Exactly solvable pieces for the spin-1/2 Heisenberg model on the J₁–J₂–J₃ triangular lattice, J = (1, 3/4, 1/3)

Spins 1/2 sit on the infinite J₁–J₂–J₃ triangular lattice. Its 2D cell has one site (A), and A(1,0) is A shifted by (1,0) cells. Each cell's nine bonds form three symmetry classes:
class 1, J₁ = 1: A–A(1,0), A–A(0,1), A–A(1,−1) (first neighbours, making a connected net)
class 2, J₂ = 3/4: A–A(1,1), A–A(2,−1), A–A(1,−2) (second neighbours, making separate nets)
class 3, J₃ = 1/3: A–A(2,0), A–A(0,2), A–A(2,−2) (third neighbours, making separate nets)
H = Σ J Sᵢ·Sⱼ counts each bond once, with ħ = 1. Bound the ground-state energy per site, e.

Decimal bounds are rounded outwards (lower ones down, upper ones up). Gaps and percentages come from the printed numbers.

Let cₖ be the mean of ⟨S·S⟩ over class k. The classes have 3, 3 and 3 bonds per site, so e = 3c₁ + (9/4)c₂ + c₃. An operator inequality on a small piece, averaged over its symmetry copies, constrains c₁, c₂ and c₃ in any state. Minimizing e under such constraints gives a lower bound. A piece's sites are numbered as listed, and a sum of spins shares its letter with its quantum number.

Single bonds allow −3/4 ≤ c₁, c₂, c₃ ≤ 1/4, so e ≥ −75/16, with the optimum c = (−3/4, −3/4, −3/4).

Stars.
(a) On the twelve-arm star {A, A(1,0), A(−1,0), A(0,1), A(0,−1), A(2,0), A(−2,0), A(1,−1), A(−1,1), A(0,2), A(0,−2), A(2,−2), A(−2,2)}, K = S₂+…+S₁₃ and T = S₁+K give S₁·K = (1/2)T(T+1) − (1/2)K(K+1) − 3/8, with minimum −7/2 at (K, T) = (6, 11/2) (next −3 at (5, 9/2), then −5/2 at (4, 7/2)). Its six class-1 and six class-3 bonds give 6c₁ + 6c₃ ≥ −7/2, which the last optimum's −9 violates.
(b) The twelve-arm star {A, A(1,0), A(−1,0), A(0,1), A(0,−1), A(1,1), A(1,−1), A(−1,1), A(−1,−1), A(2,−1), A(−2,1), A(1,−2), A(−1,2)} has the levels of (a). Its six class-1 and six class-2 bonds give 6c₁ + 6c₂ ≥ −7/2, which the last optimum's −9 violates.
(c) On the 18-arm star {A, A(1,0), A(−1,0), A(0,1), A(0,−1), A(2,0), A(−2,0), A(1,1), A(1,−1), A(−1,1), A(−1,−1), A(0,2), A(0,−2), A(2,−1), A(−2,1), A(1,−2), A(−1,2), A(2,−2), A(−2,2)}, K = S₂+…+S₁₉ and T = S₁+K give S₁·K = (1/2)T(T+1) − (1/2)K(K+1) − 3/8, with minimum −5 at (K, T) = (9, 17/2) (next −9/2 at (8, 15/2), then −4 at (7, 13/2)). Its six class-1, six class-2 and six class-3 bonds give 6c₁ + 6c₂ + 6c₃ ≥ −5, which the last optimum's −27/2 violates.
By (a), (b) and (c), e = (1/8)(6c₁ + 6c₃) + (1/3)(6c₁ + 6c₂) + (1/24)(6c₁ + 6c₂ + 6c₃) ≥ −7/16 − 7/6 − 5/24 = −29/16, now at c = (−1/3, −1/4, −1/4).

Simplices.
(d) On the triangle {A, A(1,1), A(−1,2)}, T = S₁+S₂+S₃ gives S₁·S₂ + S₁·S₃ + S₂·S₃ = (1/2)T(T+1) − 9/8, with minimum −3/4 at T = 1/2 (next 3/4 at 3/2). Its three bonds of class 2 give 3c₂ ≥ −3/4, which the last optimum's −3/4 just meets.
(e) On the 5-site simplex {A, A(0,1), A(2,0), A(1,1), A(1,−1)}, T = S₁+…+S₅ gives (the sum of all pairs' products among S₁, S₂, S₃, S₄, S₅) = (1/2)T(T+1) − 15/8, with minimum −3/2 at T = 1/2 (next 0 at 3/2, then 5/2 at 5/2). Its bonds 1–2, 1–5, 2–4, 3–4 (class 1), 1–4, 2–3, 2–5, 3–5 (class 2) and 1–3, 4–5 (class 3) give 4c₁ + 4c₂ + 2c₃ ≥ −3/2, which the last optimum's −17/6 violates.
(f) On the 7-site simplex {A, A(1,0), A(−1,0), A(0,1), A(0,−1), A(1,−1), A(−1,1)}, T = S₁+…+S₇ gives (the sum of all pairs' products among S₁, S₂, S₃, S₄, S₅, S₆, S₇) = (1/2)T(T+1) − 21/8, with minimum −9/4 at T = 1/2 (next −3/4 at 3/2, then 7/4 at 5/2). Its twelve class-1, six class-2 and three class-3 bonds give 12c₁ + 6c₂ + 3c₃ ≥ −9/4, which the last optimum's −25/4 violates.
By (d), (e) and (f), e = (1/12)(3c₂) + (1/4)(4c₁ + 4c₂ + 2c₃) + (1/6)(12c₁ + 6c₂ + 3c₃) ≥ −1/16 − 3/8 − 3/8 = −13/16, now at c = (0, −1/4, −1/4).

Complete multipartite pieces gain nothing, as c = (0, −1/4, −1/4) still satisfies all 110 inequalities kept for these pieces, which aren't listed here.

Pieces with weighted inner bonds.
(g) On the three-triangle windmill {A, A(1,1), A(2,−1), A(−1,−1), A(1,−2), A(−2,1), A(−1,2)}, K = S₂+S₃, L = S₄+S₅, M = S₆+S₇, N = K+L+M and T = S₁+N give 2S₁·N + S₆·S₇ + S₄·S₅ + S₂·S₃ = T(T+1) − N(N+1) + (1/2)M(M+1) + (1/2)L(L+1) + (1/2)K(K+1) − 3, with minimum −13/4 at (K, L, M, N, T) = (0, 0, 1, 1, 1/2), (0, 1, 1, 2, 3/2) and (1, 1, 1, 3, 5/2) (next −9/4), up to swapping like groups of sites. Its nine bonds of class 2, counted with their weights, give 15c₂ ≥ −13/4, which the last optimum's −15/4 violates.
(h) On the 8-site piece {A, A(1,0), A(−1,0), A(1,−2), A(−1,2), A(2,0), A(0,2), A(2,−2)}, K = S₁+S₂, L = S₄+S₅, M = S₃+L, N = S₇+S₈, P = S₆+N, Q = M+P and T = K+Q give 3K·Q + 2S₆·N + 2S₃·L + 6S₁·S₂ = (3/2)T(T+1) − (3/2)Q(Q+1) + P(P+1) − N(N+1) + M(M+1) − L(L+1) + (3/2)K(K+1) − 6, with minimum −17/2 at (K, L, M, N, P, Q, T) = (0, 1, 1/2, 1, 1/2, 0, 0), (0, 1, 1/2, 1, 1/2, 1, 1), (1, 1, 1/2, 1, 1/2, 1, 0), (1, 1, 1/2, 1, 3/2, 2, 1) and (1, 1, 3/2, 1, 3/2, 3, 2) (next −13/2), up to swapping like groups of sites. Its three class-1, four class-2 and ten class-3 bonds, counted with their weights, give 12c₁ + 12c₂ + 26c₃ ≥ −17/2, which the last optimum's −19/2 violates.
By (f), (g) and (h), e = (11/46)(12c₁ + 6c₂ + 3c₃) + (21/460)(15c₂) + (1/92)(12c₁ + 12c₂ + 26c₃) ≥ −99/184 − 273/1840 − 17/184 = −1433/1840, now at c = (−7/276, −13/60, −99/460).

Trial states give upper bounds.
Point the spins in a plane, and turn them by 5° and 130° per cell along the two axes. Then c₁ = (1/12)cos 5° + (1/12)cos 125° + (1/12)cos 130°, c₂ = (1/12)cos 105° + (1/12)cos 120° + (1/12)cos 135° and c₃ = (1/12)cos 10° + (1/12)cos 100° + (1/12)cos 110°, so e ≤ −0.2908.
Put A up, reversing with each step along the second axis. Then 2 of 3, 2 of 3 and 0 of 3 bonds are antiparallel, so c = (−1/12, −1/12, 1/4) and e ≤ −3/16 = −0.1875.
On each antiparallel bond, with i up and j down, now apply exp(−2iθ SˣᵢSʸⱼ), and write s = sin θ, u = cos θ. These gates commute, and a partner of spin S shortens a site's mean spin by u^(2S). Summing 2S over a site's partners gives m = 8. With g = uᵐ⁻¹, a gated bond's ⟨S·S⟩ is multiplied by gᵢgⱼ + s(gᵢ + gⱼ), and any other's by u^(2S) for each partner that its ends don't share:
  c₁ = (1/12)u⁴ − (1/6)u¹⁴ − (1/3)su⁷
  c₂ = (1/12)u⁸ − (1/6)u¹⁴ − (1/3)su⁷
  c₃ = (1/12)u⁸ + (1/6)u¹⁰
At s = 0.2, c ≈ (−0.1062, −0.1123, 0.2067) and e ≤ −0.3645.
Or isolate the tetrahedron {A, A(1,0), A(0,1), A(1,−1)}, repeated by (2,−2) and (1,1). Rotation-averaged ground states make all other bonds vanish. On {A, A(1,0), A(0,1), A(1,−1)}, K = S₃+S₄ and T = S₁+S₂+K give S₁·S₂ + S₁·K + S₂·K + (3/4)S₃·S₄ = (1/2)T(T+1) − (1/8)K(K+1) − 21/16, with minimum −25/16 at (K, T) = (1, 0). So e ≤ (−25/16)/4 = −25/64 < −0.3906.

Each row keeps the pieces above it, except in the last column. Gaps run from the exact fractions above to the −25/64 of the product of pieces, relative to its magnitude.
pieces added | inequalities kept for these pieces (the strongest for each left side) | e ≥ | gap | e ≥ from these and single bonds
single bonds | 6 | −4.6875 | 1100% | −4.6875
stars | 7 | −1.8125 | 364% | −1.8125
simplices | 19 | −0.8125 | 108% | −0.8125
complete multipartite pieces | 110 | −0.8125 | 108% | −0.9309
pieces with weighted inner bonds | 4062 | −0.7789 | 99% | −0.7972
The last column also rests on:
  3c₁ + 5c₂ + c₃ ≥ −7/4, from equal weights on the triangular bipyramid {A, A(1,0), A(−1,1), A(0,−1), A(0,2)}
  12c₁ + 6c₂ + 2c₃ ≥ −5/2, from equal weights on the complete multipartite graph of 1 + 1 + 1 + 1 + 1 + 2 sites {A(1,0), A(0,1), A(1,1), A(1,−1), A(2,−1), A, A(2,0)}
  11c₁ + 5c₂ + 4c₃ ≥ −5/2, from equal weights on the complete multipartite graph of 1 + 1 + 1 + 1 + 1 + 2 sites {A, A(1,0), A(−1,0), A(0,−1), A(1,−1), A(0,1), A(1,−2)}
  59c₁ + 32c₂ + 23c₃ ≥ −27/2, from weights 7 (5–6, 5–7, 5–8, 6–7, 6–8, 7–8), 4 (1–5, 1–6, 1–7, 1–8, 2–5, 2–6, 2–7, 2–8, 3–5, 3–6, 3–7, 3–8, 4–5, 4–6, 4–7, 4–8) and 2 (1–2, 1–3, 1–4, 3–4) on the 8-site piece {A, A(−1,−1), A(1,0), A(0,1), A(−1,0), A(0,−1), A(1,−1), A(−1,1)}
  109c₁ + 50c₂ + 34c₃ ≥ −87/4, from weights 10 (4–5, 4–6, 4–7, 4–8, 5–6, 5–7, 5–8, 6–7, 6–8, 7–8), 6 (1–4, 1–5, 1–6, 1–7, 1–8, 2–4, 2–5, 2–6, 2–7, 2–8, 3–4, 3–5, 3–6, 3–7, 3–8) and 3 (2–3) on the 8-site piece {A(−1,3), A, A(1,0), A(0,1), A(1,1), A(−1,1), A(0,2), A(−1,2)}
  for complete multipartite pieces, e = (45/188)(3c₁ + 5c₂ + c₃) + (11/376)(12c₁ + 6c₂ + 2c₃) + (33/188)(11c₁ + 5c₂ + 4c₃) ≥ −315/752 − 55/752 − 165/376 = −175/188
  for pieces with weighted inner bonds, e = (1613/30060)(15c₂) + (7/501)(59c₁ + 32c₂ + 23c₃) + (10/501)(109c₁ + 50c₂ + 34c₃) ≥ −20969/120240 − 63/334 − 145/334 = −95849/120240
Of the inequalities kept in all rows together, 4185 aren't printed above, as no bound in the table needs them.

So −0.7789 ≤ e ≤ −0.3906. The product of pieces, with c = (−7/48, 1/48, 0), leaves slack 5/8 in (f), 57/16 in (g) and 7 in (h). Multiplied by 11/46, 21/460 and 1/92, that is 38.5%, 41.9% and 19.6% of the gap of 2857/7360. With e ≤ −25/64, single bonds and the lettered inequalities force −0.323 ≤ c₁ ≤ 0.128; c₂ ≥ −0.217; c₃ ≥ −0.350.

Varying J₂ alone also uses:
  9c₁ + 2c₃ ≥ −9/4, from weights 3 (1–2) and 1 (1–3, 1–4, 1–5, 1–6, 2–3, 2–4, 2–5, 2–6) on the 6-site piece {A, A(1,0), A(−1,0), A(0,1), A(2,0), A(1,−1)}
  15c₃ ≥ −13/4, from weights 2 (1–2, 1–3, 1–4, 1–5, 1–6, 1–7) and 1 (2–3, 4–5, 6–7) on the three-triangle windmill {A, A(2,0), A(0,2), A(−2,0), A(−2,2), A(0,−2), A(2,−2)}
  30c₁ + 6c₂ + 3c₃ ≥ −21/4, from weights 4 (1–2, 1–3, 1–4, 1–5, 1–6, 1–7) and 1 (2–3, 2–4, 2–5, 2–6, 2–7, 3–4, 3–5, 3–6, 3–7, 4–5, 4–6, 4–7, 5–6, 5–7, 6–7) on the 7-site simplex {A, A(1,0), A(−1,0), A(0,1), A(0,−1), A(1,−1), A(−1,1)}
  109c₁ + 50c₂ + 34c₃ ≥ −87/4, as above
  46c₁ + 18c₂ + 20c₃ ≥ −21/2, from weights 8 (1–2, 1–3, 2–3), 3 (1–4, 1–5, 1–6, 1–7, 1–8, 1–9, 2–4, 2–5, 2–6, 2–7, 2–8, 2–9, 3–4, 3–5, 3–6, 3–7, 3–8, 3–9) and 1 (4–5, 4–6, 5–6, 7–8, 7–9, 8–9) on the 9-site piece {A, A(1,0), A(−1,0), A(0,1), A(−1,1), A(−1,2), A(0,−1), A(1,−1), A(1,−2)}
The bound is then a broken line:
J₂ | optimal c | e ≥
0 to 1/5 | (−109/540, 131/540, −13/60) | −37/45 + (131/180)J₂
1/5 to 1/3 | (−229/1320, 133/1320, −13/60) | −973/1320 + (133/440)J₂
1/3 to 59/132 | (−779/4620, 1/15, −911/4620) | −116/165 + (1/5)J₂
59/132 to 50/109 | (−1483/10140, 79/2535, −13/60) | −3323/5070 + (79/845)J₂
50/109 to 1/2 | (−7/60, −1/30, −13/60) | −17/30 − (1/10)J₂
1/2 to 12/23 | (−1/36, −19/90, −13/60) | −3/10 − (19/30)J₂
12/23 to 2 | (−7/276, −13/60, −99/460) | −67/230 − (13/20)J₂